The equation of state of the t–J model on the zigzag ladder

Spin-½ electrons move on an infinite one-dimensional lattice, and the operators c are projected so that no site is doubly occupied. The bonds are of two types:
  α (first neighbours): j–(j+1)
  β (second neighbours): j–(j+2)
Each site has four bonds.

  H = Σ_bonds [−t T_ij + J(S_i·S_j − (1/4) n_i n_j)],

with T_ij = Σ_σ (c†_iσ c_jσ + h.c.), n_i = n_i↑ + n_i↓ and S_i the spin at i. Here t = 1 and J = 0.3. Let e(n) be the ground-state energy per site at n electrons per site. What do bounds on it prove about the chemical potential, the charge gap at n = 1/2 and phase separation?

Bounds are rounded outwards (lower ones down, upper ones up), the lines' intercepts down and trial values Φ up; a tiny safety margin can shift even round values. Percentages come from the printed numbers.

Lower bounds come from Anderson's argument. In a symmetry-averaged state equivalent terms have equal means, so one cell of H − μ Σ n_i has the same mean as any cluster operator h with the same total coefficient for each type of term. That mean is at least the lowest level of h over all particle numbers. The coefficients are optimized on the sites 0 1 2 3 4, and then on 0 1 2 3 4 5 6 7 8 9, there with T_ij and S_i·S_j allowed on further pairs, in 8 s a point. Upper bounds are from matrix-product states of bond dimension up to 56. The gap between the two is given relative to the energy that the upper bound gains over uncorrelated sites, filled at random.

At n = 1/2, with sites numbered from 1 as listed, the coefficients on five sites, at μ = 0.43, round to
  h = −0.1(T_12 + T_45)/2 − 0.9(T_23 + T_34)/2 − 0.93(T_13 + T_35)/2 − 0.07 T_24 − 0.15(S_1·S_2 + S_4·S_5)/2 + 0.45(S_2·S_3 + S_3·S_4)/2 + 0.35(S_1·S_3 + S_3·S_5)/2 − 0.05 S_2·S_4 + 0.085(n_1 n_2 + n_4 n_5)/2 − 0.16(n_2 n_3 + n_3 n_4)/2 − 0.035(n_1 n_3 + n_3 n_5)/2 − 0.04 n_2 n_4 − 0.27(n_1 + n_5)/2 − 0.29(n_2 + n_4)/2 + 0.13 n_3.
With 0, 1, 2, … electrons the lowest levels are about 0.00, −0.98, −1.456, −1.457, −1.451, −0.93. The proved minimum gives e ≥ −1.4566 + 0.43 × 0.5 ≥ −1.242.

The table's other lower bounds, including all those on 10 sites, come from separate certificates that are not shown. Unless stated otherwise, what follows uses the better lower bound in each row. Each certificate holds at every density, as a line of slope μ below e(n).
n | lower bound, 5 sites | lower bound, 10 sites | upper bound | uncorrelated sites | gap | the better bound's line
1/5 | −0.801 | −0.739 | −0.708 | −0.006 | 4.4% | −0.139 − 3n
1/4 | −0.923 | −0.863 | −0.835 | −0.009 | 3.4% | −0.284 − 2.317n
1/3 | −1.116 | −1.025 | −0.992 | −0.017 | 3.4% | −0.517 − 1.525n
1/2 | −1.242 | −1.141 | −1.104 | −0.038 | 3.5% | −1.175 + 0.067n
2/3 | −1.099 | −1.018 | −0.985 | −0.067 | 3.6% | −1.922 + 1.355n
3/4 | −0.964 | −0.886 | −0.858 | −0.084 | 3.6% | −2.272 + 1.847n
4/5 | −0.873 | −0.789 | −0.764 | −0.096 | 3.7% | −2.449 + 2.075n
Exactly, e(0) = 0.

Since e is convex, its slopes on either side of n lie between those of any chords to a lower and a higher density. The best chords give:
  n = 1/5: μ ≥ (−0.739 − 0)/0.2 ≥ −3.70 and μ ≤ (−0.835 + 0.739)/0.05 ≤ −1.92
  n = 1/4: μ ≥ (−0.863 + 0.708)/0.05 ≥ −3.10 and μ ≤ (−0.992 + 0.863)/(1/12) ≤ −1.54
  n = 1/3: μ ≥ (−1.025 + 0.835)/(1/12) ≥ −2.28 and μ ≤ (−1.104 + 1.025)/(1/6) ≤ −0.47
  n = 1/2: μ ≥ (−1.141 + 0.992)/(1/6) ≥ −0.90 and μ ≤ (−0.985 + 1.141)/(1/6) ≤ 0.94
  n = 2/3: μ ≥ (−1.018 + 1.104)/(1/6) ≥ 0.51 and μ ≤ (−0.764 + 1.018)/(2/15) ≤ 1.91
  n = 3/4: μ ≥ (−0.886 + 0.985)/(1/12) ≥ 1.18 and μ ≤ (−0.764 + 0.886)/0.05 ≤ 2.44
  n = 4/5: μ ≥ (−0.789 + 0.985)/(2/15) ≥ 1.47
The charge gap at n = 1/2, the jump of the slope, is at most 0.94 + 0.90 = 1.84. Chords cannot show that it is positive.

If two densities coexist, e is linear between them. That rules out these pairs, and any that enclose them:
  0 and 1/4: mixed with weights 1/5 and 4/5, they have energy at least −0.691, but e(1/5) ≤ −0.708;
  1/4 and 1/2: mixed with weights 2/3 and 1/3, they have energy at least −0.956, but e(1/3) ≤ −0.992;
  1/3 and 2/3: mixed with weights 1/2 and 1/2, they have energy at least −1.022, but e(1/2) ≤ −1.104;
  1/2 and 3/4: mixed with weights 1/3 and 2/3, they have energy at least −0.971, but e(2/3) ≤ −0.985.

At a given μ the density minimizes e − μn. A line a + sn and a trial value Φ of e − μn then require a + (s − μ)n ≤ Φ.
  At μ = −2 the state with n = 1/4 reaches −0.335, so n ≥ (−0.335 + 0.139)/(−3 + 2) ≥ 0.19 and n ≤ (−0.335 + 0.517)/(−1.525 + 2) ≤ 0.39.
  At μ = −1 the state with n = 1/3 reaches −0.658, so n ≥ (−0.658 + 0.284)/(−2.317 + 1) ≥ 0.28 and n ≤ (−0.658 + 1.175)/(0.067 + 1) ≤ 0.49.
  At μ = 0 the state with n = 1/2 reaches −1.104, so n ≥ (−1.104 + 0.517)/(−1.525) ≥ 0.38 and n ≤ (−1.104 + 1.922)/1.355 ≤ 0.61.
  At μ = 1 the state with n = 2/3 reaches −1.651, so n ≥ (−1.651 + 1.175)/(0.067 − 1) ≥ 0.51 and n ≤ (−1.651 + 2.272)/(1.847 − 1) ≤ 0.74.